Lower bounds from smaller clusters, for charges (−1, −1, −1, +5, −2) of masses (10, 10, 2, 1, 1)

Five point charges move in continuous three-dimensional space, with H = Σ pᵢ²/2mᵢ + Σᵢ<ⱼ qᵢqⱼ/rᵢⱼ and ħ = 1. Particles 1 to 5 have charges −1, −1, −1, +5, −2 and masses 10, 10, 2, 1, 1. E is the bottom of the spectrum, at zero total momentum, with identical particles symmetric in space. Labels such as 14 name groups of particles. Bound E by splitting H.

Bounds are rounded outwards (lower ones down, upper ones up). Gaps, and percentages of them, come from the printed numbers.

If H is split into pieces, E is at least the sum of their ground energies. An attraction −g/r with kinetic energy νk²/2, where the momentum k is conjugate to the separation, has the ground energy −g²/(2ν). An isolated pair has ν = 1/mᵢ + 1/mⱼ:
attracting pairs | g | ν | energy alone
14, 24 | 5 | 1.1 | −11.36
34 | 5 | 1.5 | −25/3
45 | 10 | 2 | −25

Drop the repulsions (12, 13, 15, 23, 25, 35) and divide each particle's kinetic energy equally among its attractions. Rounded down, the pairs get ν₁₄ = ν₂₄ = 0.35; ν₃₄ = 0.75; ν₄₅ = 1.25, so E ≥ −½[2 × 25/0.35 + 25/0.75 + 100/1.25] ≥ −128.10. Better, particle 4 gives 0.44 to 14, 0.44 to 24, 0.04 to 34 and 0.08 to 45. Then ν₁₄ = ν₂₄ = ν₃₄ = 0.54; ν₄₅ = 1.08, and E ≥ −½[3 × 25/0.54 + 100/1.08] ≥ −115.75.

At zero total momentum p₁ can be eliminated, and any combination Σcₙpₙ with cⱼ − cᵢ = 1 (and c₁ = 0) is conjugate to the separation of i and j. A semidefinite program picks
k₁₄ = 0.391p₂ + 0.42p₃ + p₄ + 0.545p₅, ν₁₄ = 0.654
k₂₄ = −0.391p₂ + 0.029p₃ + 0.609p₄ + 0.154p₅, ν₂₄ = 0.654
k₃₄ = −0.718p₃ + 0.282p₄ + 0.066p₅, ν₃₄ = 0.937
k₄₅ = −0.007p₃ − 0.275p₄ + 0.725p₅, ν₄₅ = 1.683
To three decimals, Σνk² is 0.2p₂² + 0.599p₃² + 1.098p₄² + 1.098p₅² + 0.2p₂·p₃ + 0.2p₂·p₄ + 0.2p₂·p₅ + 0.2p₃·p₄ + 0.199p₃·p₅ + 0.199p₄·p₅, and twice the kinetic energy is 0.2p₂² + 0.6p₃² + 1.1p₄² + 1.1p₅² + 0.2p₂·p₃ + 0.2p₂·p₄ + 0.2p₂·p₅ + 0.2p₃·p₄ + 0.2p₃·p₅ + 0.2p₄·p₅. Unrounded, the latter minus the former is positive semidefinite. So E ≥ −½[2 × 25/0.654 + 25/0.937 + 100/1.683] ≥ −81.28.

A triple can also keep part of a repulsion. Each takes a positive part of the kinetic form, which fixes its three ν (rounded here, with their shares of the isolated values; the rest of each is spent in triples that lack that pair). Its energy is at least inf (hφ)/φ for its Hamiltonian h and any φ > 0 (Barta). Here log φ is a polynomial of 255 terms in compactified distances, and Bernstein expansions verify the infimum. With optimized shares:
124: potential −2.3/r₁₄ − 2.3/r₂₄ + 1/r₁₂, with ν₁₄ = 0.4655 (42%), ν₂₄ = 0.4655 (42%), ν₁₂ = 0.0521 (26%). Its pair 14 alone would have −5.682, and the triple is above −10.257.
134 (and likewise 234): potential −0.85/r₁₄ − 1.45/r₃₄ + 1/r₁₃, with ν₁₄ = 0.1457 (13%), ν₃₄ = 0.3434 (23%), ν₁₃ = 0.0955 (16%). Its pair 34 alone would have −3.061, and the triple is above −3.336.
145 (and likewise 245): potential −1.85/r₁₄ − 3.8/r₄₅ + 2/r₁₅, with ν₁₄ = 0.2925 (27%), ν₄₅ = 0.7257 (36%), ν₁₅ = 0.2450 (22%). Its pair 45 alone would have −9.949, and the triple is above −10.434.
345: potential −2.1/r₃₄ − 2.4/r₄₅ + 2/r₃₅, with ν₃₄ = 0.4263 (28%), ν₄₅ = 0.4599 (23%), ν₃₅ = 0.2716 (18%). Its pair 45 alone would have −6.262, and the triple is above −6.606.
So E ≥ −10.257 − 2 × 3.336 − 2 × 10.434 − 6.606 ≥ −44.41.

From above, 300 correlated Gaussians give E ≤ −41.61, in ball arithmetic. Relative to that energy:
pieces | E ≥ | gap | seconds
pairs, equal shares | −128.10 | 208% | –
pairs, tuned shares | −115.75 | 178% | –
pairs, mixed momenta | −81.28 | 95% | 0.02
triples | −44.41 | 6.7% | 85
Thus −44.41 ≤ E ≤ −41.61, from the row for triples. Triples close 93% of the gap that pairs leave.

The rest is uncertified. The triples' own trial energies add up to −44.22, so up to about 6.8% of their gap comes from bounding them, and the rest from the splitting. With the repulsions dropped, the best triples would give about −79.2. In the Gaussian state the repulsion is 4.50 (12), 4.60 (13, 23), 13.1 (15, 25) and 3.94 (35), or 66% of the pairs' gap of 39.67. Each triple's mean in that state exceeds its bound. The last column is the loss, relative to |E|, of the best splitting without that triple and its copies.
triple | mean | excess, over all copies | loss without it
124 | −9.784 | 0.473 | 13%
134 (×2) | −2.981 | 0.710 | 15%
145 (×2) | −9.857 | 1.154 | 36%
345 | −6.152 | 0.454 | 11%

The relaxations' optimal ⟨1/r⟩, beside the Gaussian state's:
pairs | coupling | pairs' optimum | triples' optimum | Gaussians
12 | +1 | dropped | 4.2 | 4.50
13, 23 | +1 | dropped | 2.3 | 2.30
14, 24 | −5 | 7.65 | 5.4 | 5.23
15, 25 | +2 | dropped | 2.9 | 3.27
34 | −5 | 5.34 | 3.0 | 2.54
35 | +2 | dropped | 1.9 | 1.97
45 | −10 | 5.94 | 4.4 | 4.44